Density-matrix bounds for cyanosilylene (HSiCN) as the orbital space grows

The model geometry is planar Cs, with these bond lengths in Å: Si–C 1.88; C–N 1.16; Si–H 1.45. Angles: Si–C–N 180°, H–Si–C 96°. H(M) is the Coulomb Hamiltonian of 10 electrons in the 5 highest filled orbitals of restricted Hartree–Fock/cc-pVDZ and the first M − 5 of their MP2 natural virtual orbitals, with 9 inner orbitals (8 a′, 1 a″) kept full. This finite model is defined by its integrals in double precision, and its lower bounds say nothing about the continuum.

Orbitals (Cs labels; main atomic weights; outer means beyond the valence shells):
1 (a′): mixed; N 2p 32%, H 1s 19%, N 2s 18%
2 (a′): σ(Si–C, C–N, Si–H); N 2p 32%, Si 3p 19%, H 1s 17%
3 (a′): in-plane π(C–N); N 2p 48%, C 2p 42%
4 (a″): π(C–N); C 2p 50%, N 2p 48%
5 (a′): on Si; Si 3p 53%, Si 3s 28%
6 (a″): π*(C–N); N 2p 52%, C 2p 44%
7 (a′): in-plane π*(C–N); C 2p 52%, N 2p 43%
8 (a′): σ*(Si–C, C–N); Si 3p 41%, C 2s 23%, non-valence 23%
9 (a″): Si 3pπ
10 (a′): partly outer
11 (a′): σ*(Si–C, Si–H); Si 3p 30%, H 1s 20%, Si 3s 17%, non-valence 15%

E(M) is its lowest singlet eigenvalue, in millihartree (mEh) from the Hartree–Fock determinant Φ, at −381.7740 hartree. How tight are the lower bounds at M = 7, 8, 9, 10 and 11, and does a bound for one space hold in the next?

Energy bounds are rounded outwards (lower ones down, upper ones up), and the tabulated MP2, CCSD and CCSD(T) energies towards E. The gaps and percentages that follow come from the printed numbers.

⟨H⟩ is linear in the one- and two-electron density matrices (the moments), so its minimum under conditions that every state obeys is a lower bound, here certified in interval arithmetic. The minimizing moments are called the optimum. With annihilators a, occupations n = a†a and their total N, ⟨B†B⟩ ≥ 0 for any linear combination B of monomials aa (D), a†a† (Q) or a†a (G). For aaa (T1) or a†aa (T2), the three-electron terms cancel in ⟨B†B + BB†⟩ ≥ 0. The moments are spin-invariant, and obey the sum rules ⟨X(N − 10)⟩ = ⟨XS_z⟩ = 0 for X = 1 or a†a.

The MP2 occupations of orbitals 6 to 11 are 0.054, 0.054, 0.017, 0.016, 0.014, 0.0086. Full CI gives the trial states Ψ, which are numerically exact.
M | determinants | totally symmetric singlet functions | distinct moments | E ≤
7 | C(7,5)² = 441 | 106 | 365 | −81.116
8 | C(8,5)² = 3,136 | 616 | 616 | −96.678
9 | C(9,5)² = 15,876 | 2,688 | 918 | −110.394
10 | C(10,5)² = 63,504 | 9,800 | 1,391 | −129.62
11 | C(11,5)² = 213,444 | 30,744 | 2,041 | −139.08

Lower bounds, each with its gap over the correlation energy −E(M) and its seconds (– was not run):
M | DQ | DQG | DQG+T1 | DQG+T1+T2
7 | −293 (261%, 0.05) | −84.00 (3.6%, 0.1) | −83.28 (2.7%, 0.2) | −81.854 (0.91%, 1.6)
8 | −512 (430%, 0.2) | −103.54 (7.1%, 0.4) | −100.73 (4.2%, 0.5) | −97.440 (0.79%, 4.4)
9 | −938 (750%, 0.3) | −124.08 (12%, 0.5) | −117.00 (6.0%, 1.3) | −111.328 (0.85%, 15)
10 | −1751 (1251%, 0.8) | −145.59 (12%, 1.2) | −137.32 (5.9%, 3.0) | –
11 | −2225 (1500%, 3.3) | −162.0 (16%, 3.6) | −150.40 (8.1%, 9.3) | –

At M = 7 (moments are uncertified), the DQG optimum violates T1, for example on orbitals 1 [mixed], 2 [σ(Si–C, C–N, Si–H)], 4 [π(C–N)] and 6 [π*(C–N)]. Take B₁ = a₄↓a₄↑a₁↑, B₂ = a₄↓a₄↑a₂↑, B₃ = a₆↓a₆↑a₂↑ and B₄ = a₆↓a₆↑a₁↑, with {B₁†, B₃} = {B₂†, B₄} = 0 (braces are anticommutators).
rounded mean of | Ψ | DQG
{B₁†, B₁} = n₁↑n₄↑n₄↓ + (1−n₁↑)(1−n₄↑)(1−n₄↓) = 1 − n₁↑ − n₄↑ − n₄↓ + n₁↑n₄↑ + n₁↑n₄↓ + n₄↑n₄↓ | 0.9546 | 0.9520
{B₂†, B₂} = n₂↑n₄↑n₄↓ + (1−n₂↑)(1−n₄↑)(1−n₄↓) | 0.9547 | 0.9518
{B₃†, B₃} = n₂↑n₆↑n₆↓ + (1−n₂↑)(1−n₆↑)(1−n₆↓) | 0.0220 | 0.0225
{B₄†, B₄} = n₁↑n₆↑n₆↓ + (1−n₁↑)(1−n₆↑)(1−n₆↓) | 0.0213 | 0.0214
{B₁†, B₂} = [n₄↑n₄↓ − (1−n₄↑)(1−n₄↓)]a†₁↑a₂↑ = −(1 − n₄↑ − n₄↓)a†₁↑a₂↑ | 0.0010 | 0.0000
{B₁†, B₄} = [n₁↑ + (1−n₁↑)]a†₄↑a†₄↓a₆↓a₆↑ = a†₄↑a†₄↓a₆↓a₆↑ | −0.1343 | −0.1415
{B₂†, B₃} = [n₂↑ + (1−n₂↑)]a†₄↑a†₄↓a₆↓a₆↑ = a†₄↑a†₄↓a₆↓a₆↑ | −0.1343 | −0.1415
{B₃†, B₄} = [n₆↑n₆↓ − (1−n₆↑)(1−n₆↓)]a†₂↑a₁↑ = −(1 − n₆↑ − n₆↓)a†₂↑a₁↑ | 0.0005 | 0.0017
For B = 3B₁ − 2B₂ − 13B₃ + 18B₄, the last column gives ⟨B†B + BB†⟩ = 9×0.9520 + 4×0.9518 + 169×0.0225 + 324×0.0214 − 12×0.0000 − 108×0.1415 − 52×0.1415 − 468×0.0017 = −0.3243, against 1.2954 in Ψ. Alone, this 4×4 block gains next to nothing.

At M = 7, the DQG optimum violates T2, for example on orbitals 4 [π(C–N)], 6 [π*(C–N)] and 7 [in-plane π*(C–N)]. Take B₁ = a†₇↓a₇↑a₆↑ and B₂ = a†₄↓a₆↑a₄↑.
rounded mean of | Ψ | DQG
{B₁†, B₁} = n₆↑n₇↑(1−n₇↓) + (1−n₆↑)(1−n₇↑)n₇↓ = n₇↓ + n₆↑n₇↑ − n₆↑n₇↓ − n₇↑n₇↓ | 0.0071 | 0.0062
{B₂†, B₂} = n₄↑(1−n₄↓)n₆↑ + (1−n₄↑)n₄↓(1−n₆↑) | 0.0015 | 0.0021
{B₁†, B₂} = −[n₆↑ + (1−n₆↑)]a†₄↓a†₇↑a₇↓a₄↑ = −a†₄↓a†₇↑a₇↓a₄↑ | −0.0032 | −0.0045
In the last column the cross term's size exceeds the Cauchy–Schwarz limit √(0.0062×0.0021) = 0.0036. For B = B₁ + 2B₂, ⟨B†B + BB†⟩ = 0.0062 + 4×0.0021 − 4×0.0045 = −0.0034, against 0.0003 in Ψ. Alone, this 2×2 block gains next to nothing.

At M = 8, the DQG optimum violates T1, for example on orbitals 4 [π(C–N)], 6 [π*(C–N)] and 7 [in-plane π*(C–N)]. Take B₁ = a₇↑a₆↑a₄↓ and B₂ = a₇↓a₆↑a₄↑.
rounded mean of | Ψ | DQG
{B₁†, B₁} = n₄↓n₆↑n₇↑ + (1−n₄↓)(1−n₆↑)(1−n₇↑) = 1 − n₄↓ − n₆↑ − n₇↑ + n₄↓n₆↑ + n₄↓n₇↑ + n₆↑n₇↑ | 0.0083 | 0.0064
{B₂†, B₂} = n₄↑n₆↑n₇↓ + (1−n₄↑)(1−n₆↑)(1−n₇↓) | 0.0017 | 0.0026
{B₁†, B₂} = [n₆↑ + (1−n₆↑)]a†₄↓a†₇↑a₇↓a₄↑ = a†₄↓a†₇↑a₇↓a₄↑ | 0.0030 | 0.0051
In the last column the cross term's size exceeds the Cauchy–Schwarz limit √(0.0064×0.0026) = 0.0041. For B = B₁ − B₂, ⟨B†B + BB†⟩ = 0.0064 + 0.0026 − 2×0.0051 = −0.0012, against 0.0040 in Ψ. Alone, this 2×2 block gains next to nothing.

At M = 8, the DQG optimum violates T2, for example on orbitals 3 [in-plane π(C–N)], 4 [π(C–N)] and 7 [in-plane π*(C–N)]. Take B₁ = a†₄↓a₇↓a₃↑ and B₂ = a†₄↑a₇↑a₃↑.
rounded mean of | Ψ | DQG
{B₁†, B₁} = n₃↑(1−n₄↓)n₇↓ + (1−n₃↑)n₄↓(1−n₇↓) = n₄↓ − n₃↑n₄↓ + n₃↑n₇↓ − n₄↓n₇↓ | 0.0082 | 0.0053
{B₂†, B₂} = n₃↑(1−n₄↑)n₇↑ + (1−n₃↑)n₄↑(1−n₇↑) | 0.0029 | 0.0032
{B₁†, B₂} = −[n₃↑ + (1−n₃↑)]a†₄↑a†₇↓a₇↑a₄↓ = −a†₄↑a†₇↓a₇↑a₄↓ | −0.0030 | −0.0051
In the last column the cross term's size exceeds the Cauchy–Schwarz limit √(0.0053×0.0032) = 0.0041. For B = B₁ + B₂, ⟨B†B + BB†⟩ = 0.0053 + 0.0032 − 2×0.0051 = −0.0017, against 0.0051 in Ψ. Alone, this 2×2 block gives E ≥ −103.52, closing 0.3% of the gap.

The best bounds enclose the fall in E at each step. The last two columns name the first trial state that lies below the smaller space's lower bound.
step | at least | at most | undercuts DQG | undercuts DQ
7 → 8 | −81.854 − (−96.678) = 14.824 | −81.116 − (−97.440) = 16.324 | M = 8 | none here
8 → 9 | −97.440 − (−110.394) = 12.954 | −96.678 − (−111.328) = 14.65 | M = 9 | none here
9 → 10 | −111.328 − (−129.62) = 18.292 | −110.394 − (−137.32) = 26.926 | M = 10 | none here
10 → 11 | −137.32 − (−139.08) = 1.76 | −129.62 − (−150.40) = 20.78 | none here | none here
So a bound does not carry over: the best one for M = 7, 8, 9 or 10 is provably false in the next space.

Floating-point approximations, and the side of E(M) on which the bounds put them:
M | MP2 | CCSD | CCSD(T)
7 | −68.0 above | −80.02 above | −80.26 above
8 | −87.5 above | −95.16 above | −95.61 above
9 | −94.4 above | −108.71 above | −109.30 above
10 | −115.4 above | −127.71 above | −128.29 above
11 | −123.9 above | −136.9 above | −137.70 above
With all 37 virtual orbitals, MP2 gives −235.9.